Ground-state bootstrap of a double well coupled to two harmonic modes

On the whole of ℝ³, with ħ = 1, H = 0.5p_x² + p_y² + 0.5p_z² + V and
  V = (x² − 3)² + 0.25y² + 0.5x²y² + 2z² + 0.25x²z².
Bound the ground energy E₀ on both sides.

Bounds, including derived ones, are rounded outwards (lower ones down, upper ones up). Widths, growth factors and percentages come from the printed numbers, and keep two significant digits.

Expanded, V = x⁴ + 0.5x²y² + 0.25x²z² − 6x² + 0.25y² + 2z² + 9. The ground state is invariant under z → −z, y → −y and x → −x. The partial derivatives of V are
  V_x = 4x³ + xy² + 0.5xz² − 12x
  V_y = x²y + 0.5y
  V_z = 0.5x²z + 4z
Stationarity, ⟨[H, O]⟩ = 0, gives
  O = xp_x: ⟨p_x²⟩ = 4⟨x⁴⟩ + ⟨x²y²⟩ + 0.5⟨x²z²⟩ − 12⟨x²⟩
  O = yp_y: ⟨p_y²⟩ = 0.5⟨x²y²⟩ + 0.25⟨y²⟩
  O = zp_z: ⟨p_z²⟩ = 0.5⟨x²z²⟩ + 4⟨z²⟩
So E₀ = ⟨ε⟩, with ε = 3x⁴ + 1.5x²y² + 0.75x²z² − 12x² + 0.5y² + 4z² + 9.

Every state has ⟨O†O⟩ ≥ 0, and the ground state also has ⟨O†[H, O]⟩ ≥ 0, as O cannot lower its energy. For O = ∂_x + W, with a polynomial W, these are ⟨P⟩ ≥ 0 and ⟨N⟩ ≥ 0, where
  P = xV_x + W² − W_x, N = ½V_xx − 2WV_x + 0.5W_x² + W_y² + 0.5W_z², and likewise in the other variables, with their own ⟨p²⟩ from above as the first term of P.

From below:
  O = ∂_x + 0.2x: P₁ = 4x⁴ + x²y² + 0.5x²z² − 11.96x² − 0.2
  O = ∂_y + 0.5y: P₂ = 0.5x²y² + 0.5y² − 0.5
  O = ∂_z + 2z: P₃ = 0.5x²z² + 8z² − 2
  ε − 0.5P₁ − P₂ − 0.5P₃ = x⁴ + 0.5x²y² + 0.25x²z² − 6.02x² + 10.6
This equals 1.4 + 0.5x²y² + 0.25x²z² + vᵀGv, where the positive pivots of G's Gaussian elimination show that it is a sum of squares:
  v = (x², 1), G = [1, −3.01; −3.01, 9.2], pivots ≈ 1.0, 0.14
Hence E₀ ≥ 1.4.

From above:
  O = ∂_x + 0.9x: N₄ = −7.2x⁴ − 1.8x²y² − 0.9x²z² + 27.6x² + 0.5y² + 0.25z² − 5.595
  O = ∂_y + 0.8y: N₅ = −1.6x²y² + 0.5x² − 0.8y² + 0.89
  O = ∂_z + 2.1z: N₆ = −2.1x²z² + 0.25x² − 16.8z² + 4.205
  −ε − 0.42N₄ − 0.9N₅ − 0.25N₆ = 0.024x⁴ + 0.696x²y² + 0.153x²z² − 0.1045x² + 0.01y² + 0.095z² − 8.50235
This equals −8.7 + 0.01y² + 0.696x²y² + 0.095z² + 0.153x²z² + vᵀGv:
  v = (x², 1), G = [0.024, −0.05225; −0.05225, 0.19765], pivots ≈ 0.024, 0.084
Hence E₀ ≤ 8.7.

Give weight 1 to x, y and z and weight 2 to each momentum. Both conditions, for all O up to a total weight, and stationarity, for products of two such O, form a semidefinite program in the moments. Its least and greatest ⟨H⟩ bound E₀, and its duals are checked exactly. The width between the bounds is relative to the zero-point energy, E₀ − min V ≈ 4.77.

constraints | free moments | lower | upper | width | seconds
⟨V⟩ with position moments only | 9 | 0 | none | — | 0.08
weight 2, without ⟨O†[H, O]⟩ ≥ 0 | 9 | 1.54 | none | — | 0.1
weight 2 (13 operators) | 9 | 1.54 | 8.49 | 1.5 | 0.2
weight 3 (32 operators) | 22 | 4.54 | 7.82 | 0.69 | 0.3
weight 4 (71 operators) | 43 | 4.7656 | 4.95 | 0.039 | 0.9
weight 5 (140 operators) | 81 | 4.7690 | 4.7762 | 0.0015 | 4
weight 6 (259 operators) | 137 | 4.770026 | 4.7721 | 4.3×10⁻⁴ | 35

Trial states give E₀ ≤ 4.781 (Hartree product) and E₀ ≤ 4.770090 (34 oscillator states a variable). The bootstrap's upper bound passes the first at weight 5.

With constraints left out at weight 5, each bound's distance from the opposite end of the best interval, [4.770026, 4.770090], grows by the factor in brackets:

restriction | lower | upper
momenta appear in no product | 4.32 (×410) | 8.28 (×570)
no product of two momenta | 4.754 (×15) | 5.13 (×58)
⟨O†O⟩ only to weight 4 | 4.7688 (×1.2) | 4.791 (×3.4)
no O of weight 5 acts on x | 4.7658 (×3.9) | 4.95 (×29)
no O of weight 5 acts on z | 4.7681 (×1.8) | 4.781 (×1.8)

The same constraints bound other means. The further columns are uncertified.

mean of | certified at weight 5 | a loose optimum at weight 2, without ⟨O†[H, O]⟩ ≥ 0 | Hartree product state
x² | [2.6338, 2.6433] | 3.007 | 2.64
y² | [0.4072, 0.4085] | 1.00 | 0.40
z² | [0.21710, 0.21721] | 0.25 | 0.22
x²y² | [1.0323, 1.0353] | 0 within 10⁻⁴ | 1.05
y²z² | [0.08874, 0.08906] | not fixed | 0.086
x²z² | [0.5658, 0.5679] | 0 within 10⁻⁴ | 0.57
x⁴ | [8.110, 8.147] | 9.042 | 8.13
p_x² | [2.150, 2.188] | 0.083 | 2.18

The loose optimum has ⟨x⁴⟩/⟨x²⟩² = 1.00, as if |x| took a single value, while the true ratio is in [1.160, 1.175]. A Gaussian with variances 0.11, 0.4 and 0.22, centred at (1.6, 0, 0), gives E₀ ≤ 4.8099, above the best upper bound by 0.83% of the zero-point energy. The harmonic approximation min V + ½Σω, with min V ≈ 0 and ω ≈ 2.35, 2.65, 4.90, gives 4.95, which is provably too high.